# A lower bound that keeps the on-site repulsion, by freezing one spin at a time: two C–H σ bonds of 1,4-cyclohexadiene

1,4-cyclohexadiene (C₆H₈, SMILES C1=CCC=CC1, with its heavy atoms numbered from the left). Bond lengths in Å: C6–H13, C6–H14 1.10. We keep 4 electrons in 4 atom-centred combinations of RHF/6-31G orbitals, and freeze the other 40. They are 1 = sp(C6→H13), 2 = s(H13), 3 = sp(C6→H14), 4 = s(H14). Only the Coulomb integrals (pp|qq) and the larger exchange integrals (pq|pq) are kept, and the mean field of the others is included in h.

H = Σ h_pq E_pq + ½ Σ (pq|rs) (E_pq E_rs − δ_qr E_ps), where E_pq = a†_p↑ a_q↑ + a†_p↓ a_q↓. It is defined by these rounded integrals, in units of 5 millihartree, with h_pq = h_qp and (pq|rs) = (qp|rs) = (rs|pq). Any others are zero.
h11 = −393, h22 = −297, h33 = −393, h44 = −297, h12 = −80, h13 = −10, h14 = −9, h23 = −9, h24 = −11, h34 = −80
(11|11) = 157, (11|22) = 97, (11|33) = 131, (11|44) = 75, (22|22) = 161, (22|33) = 75, (22|44) = 53, (33|33) = 157, (33|44) = 97, (44|44) = 161
(13|13) = 14

Proved bounds are rounded outwards, gaps and percentages come from the printed bounds, and a number after “at most” is rounded up. Means, estimates and other approximate numbers below are rounded one at a time, so a list of them can miss its exact total in the last digit, and one that shows as zero may just be small.

The aim is to bound the lowest energy E of 4 electrons from below, by an argument whose matrices have only one row for each orbital. Write n1 = E_11, T12 = E_12 + E_21 and so on, and |A|² = A†A.

## A trial state

For an upper bound use a Gutzwiller state ψ. Start from the determinant with these molecular orbitals, given as unnormalized combinations of orbitals 1 to 4:
two electrons in each of (4, 3, 0, 0) and (0, 0, 4, 3)
Expand it in occupations of the original orbitals, and multiply each term by g_p for every doubly occupied p, with g = (0.7, 1, 0.7, 1).
Summing exactly over its 16 determinants gives, for the occupations and the main hops,
⟨n1⟩ ≈ 1.09, ⟨n2⟩ ≈ 0.91, ⟨n3⟩ ≈ 1.09, ⟨n4⟩ ≈ 0.91, ⟨T12⟩ ≈ 1.96, ⟨T13⟩ ≈ 0.00, ⟨T24⟩ ≈ 0.00, ⟨T34⟩ ≈ 1.96
The one-electron part of H has the mean −1711.017 and the repulsion 585.395, both rounded up, so E ≤ −1125.62.

## Dropping the fluctuations

Measure the charges from round values near their means, δn = n − (1.1, 0.9, 1.1, 0.9), and let W = ½ Σ (pp|qq) δn_p δn_q, summed over all p and q. Each exchange integral contributes ½ (pq|pq)(T_pq² − n_p − n_q) to H. Centre its square in the same way, and let
X = 7 T13²
Then
H − W − X = −862.38 − 6.9 n1 + 4.3 n2 − 6.9 n3 + 4.3 n4 − 80 T12 − 10 T13 − 9 T14 − 9 T23 − 11 T24 − 80 T34
Call the matrix of this one-electron operator F. Its eigenvalues, rounded down and checked exactly, are −100.95, −62.07, 77.34 and 80.46. The Coulomb matrix (pp|qq) is positive definite, so dropping W and X and filling the lowest levels gives Onsager's bound, E ≥ −862.38 − 2·100.95 − 2·62.07 = −1188.42.

That is about 62.80 below the upper bound, and ⟨W⟩ in ψ accounts for 50.79 of it, because hopping keeps the charges fluctuating:
⟨δn1²⟩ ≈ 0.41, ⟨δn2²⟩ ≈ 0.41, ⟨δn3²⟩ ≈ 0.41, ⟨δn4²⟩ ≈ 0.41

## How much on-site repulsion can be kept

The next argument can handle on-site terms ½ u_p δn_p², so take as much of them out of W as leaves the rest a sum of squares. Then Σ u_p c_p² can't exceed Σ (pp|qq) c_p c_q for any charges c that add up to zero. The tightest limits from moving one charge between two orbitals, along with the tightest for each orbital, are
u1 + u2 ≤ 124, u1 + u3 ≤ 52, u3 + u4 ≤ 124
W is smallest on a pattern of charges near c = (4, −1, −4, 1), which gives the limit 16 u1 + u2 + 16 u3 + u4 ≤ 696.
Each unit of u_p gains about ½ ⟨δn_p²⟩, and the estimates here use unrounded values. Equal values can go up to about 20.5, for an estimated gain of 16.8. By this estimate, it is better to spend where the fluctuation is largest for its coefficient in these limits. Within the limits from every possible c, we maximize a weighted sum of the √(u_p + ū), where ū is the limit for equal values. We try weighting by the fluctuations, and then by how fast each u_p raises the next argument's bound, and keep the u with the higher bound. Tuning numerically gives
u = (8, 78, 8, 78), with an estimated gain of 35.2.
With these values, the rest of W is smallest on a pattern of charges near c = (1, −1, −1, 1), which gives the limit u1 + u2 + u3 + u4 ≤ 180.
The δn add up to zero, so eliminate δn4 from W′ = W − ½ Σ u_p δn_p² and complete the square in each of the others in turn. The weights are about 41, 14 and 1.8, all positive, so W′ ≥ 0, and dropping it leaves a Hubbard model.

## Freezing one spin at a time

Let z_p = n_p − 1 and s_pσ = 2 a†_pσ a_pσ − 1, which is ±1. Then ½ u_p z_p² = Δ_p (1 + s_p↑ s_p↓), with Δ = u/4. Following Langer and Mattis, give half of this interaction to each spin. The up electrons then move in a potential ±Δ_p that the down electrons set:
K↑ = Σ M_pq (a†_p↑ a_q↑ − ½ δ_pq), with M_pq = f_pq + δ_pq Δ_p s_p↓,
and likewise for K↓. Off the diagonal, f = F. On it, f_pp = F_pp − u_p z̄_p − μ − v_p, where z̄ = z − δn is roughly the mean of z, and μ is a chemical potential, which is tuned, and usually puts zero between the filled and empty eigenvalues of f, or near a half-filled one. The terms v_p z_p are held back to cancel ones that the squares will produce, so v is adjusted to match those, both before and after the squares are rounded. Take
Δ = (2, 19.5, 2, 19.5)
z̄ = (0.1, −0.1, 0.1, −0.1)
μ = 0
v = (−0.2, 2.4, −0.1, 2.7)
Then f has the diagonal (−7.5, 9.7, −7.6, 9.4). The constant gains tr F + Σ Δ + ½ Σ u z̄² + μ Σ z, and becomes −862.38 − 5.2 + 43 + 0.86 = −823.72. So
H ≥ K↑ + K↓ − 823.72 − 0.2 z1 + 2.4 z2 − 0.1 z3 + 2.7 z4

For two vectors χ and φ, let C = Σ χ_p a_p↑ and B = Σ (Mφ)_p a_p↑. The s_p↓ commute with every a_q↑, so B†B + BB† is just |Mφ|², and the terms with six fermion operators cancel between these two squares:
|wC + B|² + |wC† − B†|² = w² |χ|² + |Mφ|² + w ([C†, B] + [B†, C])
If the χ and φ run over dual bases, the commutators add up to 4K↑. Since s² = 1, |Mφ|² = φ·Qφ + 2 Σ Δ_p φ_p (fφ)_p s_p↓, where Q = f² + Δ². So, dividing by 4w and adding the two spins,
K↑ + K↓ ≥ −Σ (w |χ|² + φ·Qφ/w)/2 − Σ r_p z_p, with r_p = Δ_p Σ φ_p (fφ)_p/w,
where the unlabelled sums run over the basis, and each member has its own w > 0. Call the first sum the cost. The lower triangle of Q, rounded, is
1: 6641
2: 13, 7076
3: 1591, 1661, 6643
4: 1663, 1230, 45, 7071

## Choosing the basis

The simplest choice makes χ = φ each orbital in turn, with w = √Q_pp. The cost is then about 81.5 + 84.1 + 81.5 + 84.1 = 331.2, which would give about −1154.9 if the terms in z still cancelled. That wastes the off-diagonal part of Q. Replacing the basis vector φ⁽ᵏ⁾ by φ⁽ᵏ⁾ − x φ⁽ʲ⁾, and χ⁽ʲ⁾ by χ⁽ʲ⁾ + x χ⁽ᵏ⁾, keeps the bases dual. To second order it is best at x = Q_jk/(w_j (w_j + w_k)), where it gains Q_jk²/(2 w_j w_k (w_j + w_k)). These are the pairs with a Q_jk that is not rounded to zero, or the twelve largest if there are more, worked out from the unrounded Q.

| j, k | x | estimated gain |
| --- | --- | --- |
| 1, 2 | 0.00 | 0.00 |
| 1, 3 | 0.12 | 1.17 |
| 1, 4 | 0.12 | 1.22 |
| 2, 3 | 0.12 | 1.21 |
| 2, 4 | 0.09 | 0.64 |
| 3, 4 | 0.00 | 0.00 |

No basis can bring the cost below the trace of √Q, which is about 326.7. That is reached when Σ w χχᵀ = √Q, so take the χ from completing squares in √Q, which to first order gives the x above. We choose the basis before the last adjustment of v, and so with a Q slightly different from the one shown. The dual vectors φ form a triangular matrix. Round it to one decimal, move entries below its diagonal by 0.1 where that lowers the cost, and drop those that gain almost nothing. The χ are then the exact duals of the φ, and are shown rounded. Each w is near √(φ·Qφ/|χ|²), and each cost (w |χ|² + φ·Qφ/w)/2 is rounded up.

| φ | χ | φ·Qφ | w | cost |
| --- | --- | --- | --- | --- |
| (1, 0, 0, 0) | (1, 0, 0.1, 0.1) | 6641 | 81 | 82.31 |
| (0, 1, 0, 0) | (0, 1, 0.1, 0.1) | 7076 | 83 | 84.96 |
| (−0.1, −0.1, 1, 0) | (0, 0, 1, 0) | 6130 | 78 | 78.3 |
| (−0.1, −0.1, 0, 1) | (0, 0, 0, 1) | 6629.5 | 81 | 81.43 |

They give r ≈ (−0.181, 2.424, −0.146, 2.744). Since |z_p| ≤ 1, what is left of Σ (v_p − r_p) z_p is at least −0.14. Hence
E ≥ −823.72 − 82.31 − 84.96 − 78.3 − 81.43 − 0.14 = −1150.86
which closes 60% of the gap between Onsager's bound and the upper bound.

## Where the slack is

The lower bound is at most 25.24 below the upper bound. Evaluating each nonnegative part in ψ shows where that slack lies.

| part | slack |
| --- | --- |
| W′, the repulsion that was dropped | 15.57 |
| X, the exchange squares | 6.94 |
| the squares of the first row | 0.97 |
| the squares of the second row | 0.28 |
| the squares of the third row | 0.95 |
| the squares of the fourth row | 0.35 |
| rounding, and the leftover terms in z | 0.17 |
| rounding of the total and of the rows above | 0.01 |

## Result

So −1150.86 ≤ E ≤ −1125.62 is proved for this Hamiltonian. The window is 25.24 wide (about 126 millihartree). Diagonalizing in floating point gives E ≈ −1126.29, which isn't part of the proof.

# The same method for two C–H σ bonds of 1,4-cyclohexadiene with its C6–H14 bond stretched to 1.50 Å

1,4-cyclohexadiene (C₆H₈, SMILES C1=CCC=CC1, with its heavy atoms numbered from the left), with its C6–H14 bond stretched from 1.10 to 1.50 Å. Bond lengths in Å: C6–H13 1.10. We keep 4 electrons in 4 atom-centred combinations of RHF/6-31G orbitals, and freeze the other 40. They are 1 = sp(C6→H13), 2 = s(H13), 3 = sp(C6→H14), 4 = s(H14). Only the Coulomb integrals (pp|qq) and the larger exchange integrals (pq|pq) are kept, and the mean field of the others is included in h.

H = Σ h_pq E_pq + ½ Σ (pq|rs) (E_pq E_rs − δ_qr E_ps), where E_pq = a†_p↑ a_q↑ + a†_p↓ a_q↓. It is defined by these rounded integrals, in units of 5 millihartree, with h_pq = h_qp and (pq|rs) = (qp|rs) = (rs|pq). Any others are zero.
h11 = −375, h22 = −289, h33 = −359, h44 = −274, h12 = −81, h13 = −11, h14 = −6, h23 = −4, h24 = −8, h34 = −45
(11|11) = 159, (11|22) = 98, (11|33) = 124, (11|44) = 62, (22|22) = 162, (22|33) = 73, (22|44) = 46, (33|33) = 140, (33|44) = 77, (44|44) = 141
(13|13) = 13

The aim is to bound the lowest energy E of 4 electrons from below, by an argument whose matrices have only one row for each orbital.

## A trial state

For an upper bound use a Gutzwiller state ψ. Start from the determinant with these molecular orbitals, given as unnormalized combinations of orbitals 1 to 4:
two electrons in each of (19, 20, 0, 0) and (0, 0, 7, 10)
Expand it in occupations of the original orbitals, and multiply each term by g_p for every doubly occupied p, with g = (1, 0.7, 1, 0.5).
Summing exactly over its 16 determinants gives, for the occupations and the main hops,
⟨n1⟩ ≈ 1.10, ⟨n2⟩ ≈ 0.90, ⟨n3⟩ ≈ 0.99, ⟨n4⟩ ≈ 1.01, ⟨T12⟩ ≈ 1.96, ⟨T13⟩ ≈ 0.00, ⟨T34⟩ ≈ 1.89
The one-electron part of H has the mean −1548.88 and the repulsion 526.48, both rounded up, so E ≤ −1022.40.

## Dropping the fluctuations

Measure the charges from round values near their means, δn = n − (1.1, 0.9, 1, 1), and let W = ½ Σ (pp|qq) δn_p δn_q, summed over all p and q. Each exchange integral contributes ½ (pq|pq)(T_pq² − n_p − n_q) to H. Centre its square in the same way, and let
X = 6.5 T13²
Then
H − W − X = −788.025 − 11.9 n1 + 2.6 n2 − 16.4 n3 − 16.9 n4 − 81 T12 − 11 T13 − 6 T14 − 4 T23 − 8 T24 − 45 T34
Its eigenvalues, rounded down and checked exactly, are −92.82, −54.84, 27.94 and 77.1. The Coulomb matrix (pp|qq) is positive definite, so dropping W and X and filling the lowest levels gives Onsager's bound, E ≥ −788.025 − 2·92.82 − 2·54.84 = −1083.345.

That is about 60.95 below the upper bound, and ⟨W⟩ in ψ accounts for 46.71 of it, because hopping keeps the charges fluctuating:
⟨δn1²⟩ ≈ 0.41, ⟨δn2²⟩ ≈ 0.41, ⟨δn3²⟩ ≈ 0.33, ⟨δn4²⟩ ≈ 0.33

## How much on-site repulsion can be kept

The next argument can handle on-site terms ½ u_p δn_p², so take as much of them out of W as leaves the rest a sum of squares. Then Σ u_p c_p² can't exceed Σ (pp|qq) c_p c_q for any charges c that add up to zero. The tightest limits from moving one charge between two orbitals, along with the tightest for each orbital, are
u1 + u2 ≤ 125, u1 + u3 ≤ 51, u3 + u4 ≤ 127
W is smallest on a pattern of charges near c = (−4, 1, 4, −1), which gives the limit 16 u1 + u2 + 16 u3 + u4 ≤ 707.
Equal values can go up to about 20.7, for an estimated gain of 15.4. Tuning numerically gives
u = (12, 78, 8, 76), with an estimated gain of 32.4.
With these values, the rest of W is smallest on a pattern of charges near c = (3, −2, −3, 2), which gives the limit 9 u1 + 4 u2 + 9 u3 + 4 u4 ≤ 823.
The δn add up to zero, so eliminate δn4 from W′ = W − ½ Σ u_p δn_p² and complete the square in each of the others in turn. The weights are about 44, 11 and 1.5, all positive, so W′ ≥ 0, and dropping it leaves a Hubbard model.

## Freezing one spin at a time

Take
Δ = (3, 19.5, 2, 19)
z̄ = (0.1, −0.1, 0, 0)
μ = −13
v = (−0.2, 2.8, 0.1, 0.3)
Then f has the diagonal (0.1, 20.6, −3.5, −4.2). The constant gains tr F + Σ Δ + ½ Σ u z̄² + μ Σ z, and becomes −788.025 − 42.6 + 43.5 + 0.45 = −786.675. So
H ≥ K↑ + K↓ − 786.675 − 0.2 z1 + 2.8 z2 + 0.1 z3 + 0.3 z4

The lower triangle of Q, rounded, is
1: 6727
2: −1585, 7446
3: 631, 1183, 2178
4: 1168, 535, 445, 2504

## Choosing the basis

The simplest choice makes χ = φ each orbital in turn, with w = √Q_pp. The cost is then about 82.0 + 86.3 + 46.7 + 50.0 = 265.0, which would give about −1051.7 if the terms in z still cancelled. That wastes the off-diagonal part of Q. These are the pairs with a Q_jk that is not rounded to zero, or the twelve largest if there are more, worked out from the unrounded Q.

| j, k | x | estimated gain |
| --- | --- | --- |
| 1, 2 | −0.11 | 1.05 |
| 1, 3 | 0.06 | 0.40 |
| 1, 4 | 0.11 | 1.26 |
| 2, 3 | 0.10 | 1.31 |
| 2, 4 | 0.05 | 0.24 |
| 3, 4 | 0.10 | 0.44 |

No basis can bring the cost below the trace of √Q, which is about 259.8. That is reached when Σ w χχᵀ = √Q, so take the χ from completing squares in √Q, which to first order gives the x above.

| φ | χ | φ·Qφ | w | cost |
| --- | --- | --- | --- | --- |
| (1, 0, 0, 0) | (1, −0.1, 0.09, 0.109) | 6727 | 81 | 83.24 |
| (0.1, 1, 0, 0) | (0, 1, 0.1, 0.01) | 7196 | 84 | 85.26 |
| (−0.1, −0.1, 1, 0) | (0, 0, 1, 0.1) | 1925.5 | 44 | 44.11 |
| (−0.1, 0, −0.1, 1) | (0, 0, 0, 1) | 2283 | 48 | 47.79 |

They give r ≈ (−0.24, 2.81, 0.09, 0.36). Since |z_p| ≤ 1, what is left of Σ (v_p − r_p) z_p is at least −0.12. Hence
E ≥ −786.675 − 83.24 − 85.26 − 44.11 − 47.79 − 0.12 = −1047.195
which closes 59% of the gap between Onsager's bound and the upper bound.

## Where the slack is

The lower bound is at most 24.80 below the upper bound.

| part | slack |
| --- | --- |
| W′, the repulsion that was dropped | 14.32 |
| X, the exchange squares | 6.50 |
| the squares of the first row | 0.92 |
| the squares of the second row | 0.36 |
| the squares of the third row | 2.13 |
| the squares of the fourth row | 0.40 |
| rounding, and the leftover terms in z | 0.15 |
| rounding of the total and of the rows above | 0.02 |

## Result

So, rounding outwards, −1047.20 ≤ E ≤ −1022.40 is proved for this Hamiltonian. The window is 24.80 wide (about 124 millihartree). Diagonalizing in floating point gives E ≈ −1023.14, which isn't part of the proof.

# The same method for two C–H σ bonds of 1,4-cyclohexadiene with its C6–H14 bond stretched to 2.10 Å

1,4-cyclohexadiene (C₆H₈, SMILES C1=CCC=CC1, with its heavy atoms numbered from the left), with its C6–H14 bond stretched from 1.10 to 2.10 Å. Bond lengths in Å: C6–H13 1.10. We keep 4 electrons in 4 atom-centred combinations of RHF/6-31G orbitals, and freeze the other 40. They are 1 = sp(C6→H13), 2 = s(H13), 3 = sp(C6→H14), 4 = s(H14). Only the Coulomb integrals (pp|qq) and the larger exchange integrals (pq|pq) are kept, and the mean field of the others is included in h.

H = Σ h_pq E_pq + ½ Σ (pq|rs) (E_pq E_rs − δ_qr E_ps), where E_pq = a†_p↑ a_q↑ + a†_p↓ a_q↓. It is defined by these rounded integrals, in units of 5 millihartree, with h_pq = h_qp and (pq|rs) = (qp|rs) = (rs|pq). Any others are zero.
h11 = −353, h22 = −277, h33 = −314, h44 = −236, h12 = −81, h13 = −10, h14 = −2, h23 = 4, h24 = −4, h34 = −23
(11|11) = 162, (11|22) = 98, (11|33) = 117, (11|44) = 50, (22|22) = 163, (22|33) = 71, (22|44) = 39, (33|33) = 121, (33|44) = 58, (44|44) = 121
(13|13) = 12

The aim is to bound the lowest energy E of 4 electrons from below, by an argument whose matrices have only one row for each orbital.

## A trial state

For an upper bound use a Gutzwiller state ψ. Start from the determinant with these molecular orbitals, given as unnormalized combinations of orbitals 1 to 4:
two electrons in each of (19, 20, 0, 0) and (0, −1, 9, 20)
Expand it in occupations of the original orbitals, and multiply each term by g_p for every doubly occupied p, with g = (1, 0.7, 1, 0.3).
Summing exactly over its 25 determinants gives, for the occupations and the main hops,
⟨n1⟩ ≈ 1.11, ⟨n2⟩ ≈ 0.90, ⟨n3⟩ ≈ 0.91, ⟨n4⟩ ≈ 1.09, ⟨T12⟩ ≈ 1.95, ⟨T13⟩ ≈ 0.09, ⟨T34⟩ ≈ 1.68
The one-electron part of H has the mean −1378.927 and the repulsion 466.192, both rounded up, so E ≤ −912.73.

## Dropping the fluctuations

Measure the charges from round values near their means, δn = n − (1.1, 0.9, 0.9, 1.1), and let W = ½ Σ (pp|qq) δn_p δn_q, summed over all p and q. Each exchange integral contributes ½ (pq|pq)(T_pq² − n_p − n_q) to H. Centre its square in the same way, and let
X = 6(T13 − 0.1)²
Then
H − W − X = −713.185 − 13.3 n1 + 2.8 n2 − 15.2 n3 − 21.1 n4 − 81 T12 − 8.8 T13 − 2 T14 + 4 T23 − 4 T24 − 23 T34
Its eigenvalues, rounded down and checked exactly, are −87.35, −40.83, 4.21 and 77.16. The Coulomb matrix (pp|qq) is positive definite, so dropping W and X and filling the lowest levels gives Onsager's bound, E ≥ −713.185 − 2·87.35 − 2·40.83 = −969.545.

That is about 56.82 below the upper bound, and ⟨W⟩ in ψ accounts for 41.30 of it, because hopping keeps the charges fluctuating:
⟨δn1²⟩ ≈ 0.41, ⟨δn2²⟩ ≈ 0.41, ⟨δn3²⟩ ≈ 0.24, ⟨δn4²⟩ ≈ 0.24

## How much on-site repulsion can be kept

The next argument can handle on-site terms ½ u_p δn_p², so take as much of them out of W as leaves the rest a sum of squares. Then Σ u_p c_p² can't exceed Σ (pp|qq) c_p c_q for any charges c that add up to zero. The tightest limits from moving one charge between two orbitals, along with the tightest for each orbital, are
u1 + u2 ≤ 129, u1 + u3 ≤ 49, u3 + u4 ≤ 126
W is smallest on a pattern of charges near c = (−3, 0, 4, −1), which gives the limit 9 u1 + 16 u3 + u4 ≤ 543.
Equal values can go up to about 20.1, for an estimated gain of 13.0. Tuning numerically gives
u = (8, 96, 20, 44), with an estimated gain of 28.8.
With these values, the rest of W is smallest on a pattern of charges near c = (2, −1, −2, 1), which gives the limit 4 u1 + u2 + 4 u3 + u4 ≤ 262.
The δn add up to zero, so eliminate δn4 from W′ = W − ½ Σ u_p δn_p² and complete the square in each of the others in turn. The weights are about 66, 4.8 and 1.2, all positive, so W′ ≥ 0, and dropping it leaves a Hubbard model.

## Freezing one spin at a time

Take
Δ = (2, 24, 5, 11)
z̄ = (0.1, −0.1, −0.1, 0.1)
μ = −17
v = (−0.3, 2.8, 1, −1.8)
Then f has the diagonal (3.2, 26.6, 2.8, −6.7). The constant gains tr F + Σ Δ + ½ Σ u z̄² + μ Σ z, and becomes −713.185 − 46.8 + 42 + 0.84 = −717.145. So
H ≥ K↑ + K↓ − 717.145 − 0.3 z1 + 2.8 z2 + z3 − 1.8 z4

The lower triangle of Q, rounded, is
1: 6657
2: −2441, 7877
3: −331, 922, 655
4: 533, −10, 91, 715

## Choosing the basis

The simplest choice makes χ = φ each orbital in turn, with w = √Q_pp. The cost is then about 81.6 + 88.7 + 25.6 + 26.7 = 222.6, which would give about −939.7 if the terms in z still cancelled. That wastes the off-diagonal part of Q. These are the pairs with a Q_jk that is not rounded to zero, or the twelve largest if there are more, worked out from the unrounded Q.

| j, k | x | estimated gain |
| --- | --- | --- |
| 1, 2 | −0.18 | 2.42 |
| 1, 3 | −0.04 | 0.24 |
| 1, 4 | 0.06 | 0.60 |
| 2, 3 | 0.09 | 1.64 |
| 2, 4 | 0.00 | 0.00 |
| 3, 4 | 0.07 | 0.12 |

No basis can bring the cost below the trace of √Q, which is about 217.6. That is reached when Σ w χχᵀ = √Q, so take the χ from completing squares in √Q, which to first order gives the x above.

| φ | χ | φ·Qφ | w | cost |
| --- | --- | --- | --- | --- |
| (1, 0, 0, 0) | (1, −0.2, −0.02, 0.098) | 6657 | 80 | 83.61 |
| (0.2, 1, 0, 0) | (0, 1, 0.1, 0.01) | 7166.4 | 84 | 85.09 |
| (0, −0.1, 1, 0) | (0, 0, 1, 0.1) | 549.6 | 23 | 23.57 |
| (−0.1, 0, −0.1, 1) | (0, 0, 0, 1) | 656.5 | 26 | 25.63 |

They give r ≈ (−0.2916, 2.8316, 0.9525, −1.7769). Since |z_p| ≤ 1, what is left of Σ (v_p − r_p) z_p is at least −0.12. Hence
E ≥ −717.145 − 83.61 − 85.09 − 23.57 − 25.63 − 0.12 = −935.165
which closes 61% of the gap between Onsager's bound and the upper bound.

## Where the slack is

The lower bound is at most 22.44 below the upper bound.

| part | slack |
| --- | --- |
| W′, the repulsion that was dropped | 12.46 |
| X, the exchange squares | 6.04 |
| the squares of the first row | 1.17 |
| the squares of the second row | 0.64 |
| the squares of the third row | 1.55 |
| the squares of the fourth row | 0.42 |
| rounding, and the leftover terms in z | 0.14 |
| rounding of the total and of the rows above | 0.02 |

## Result

So, rounding outwards, −935.17 ≤ E ≤ −912.73 is proved for this Hamiltonian. The window is 22.44 wide (about 112 millihartree). Diagonalizing in floating point gives E ≈ −913.39, which isn't part of the proof.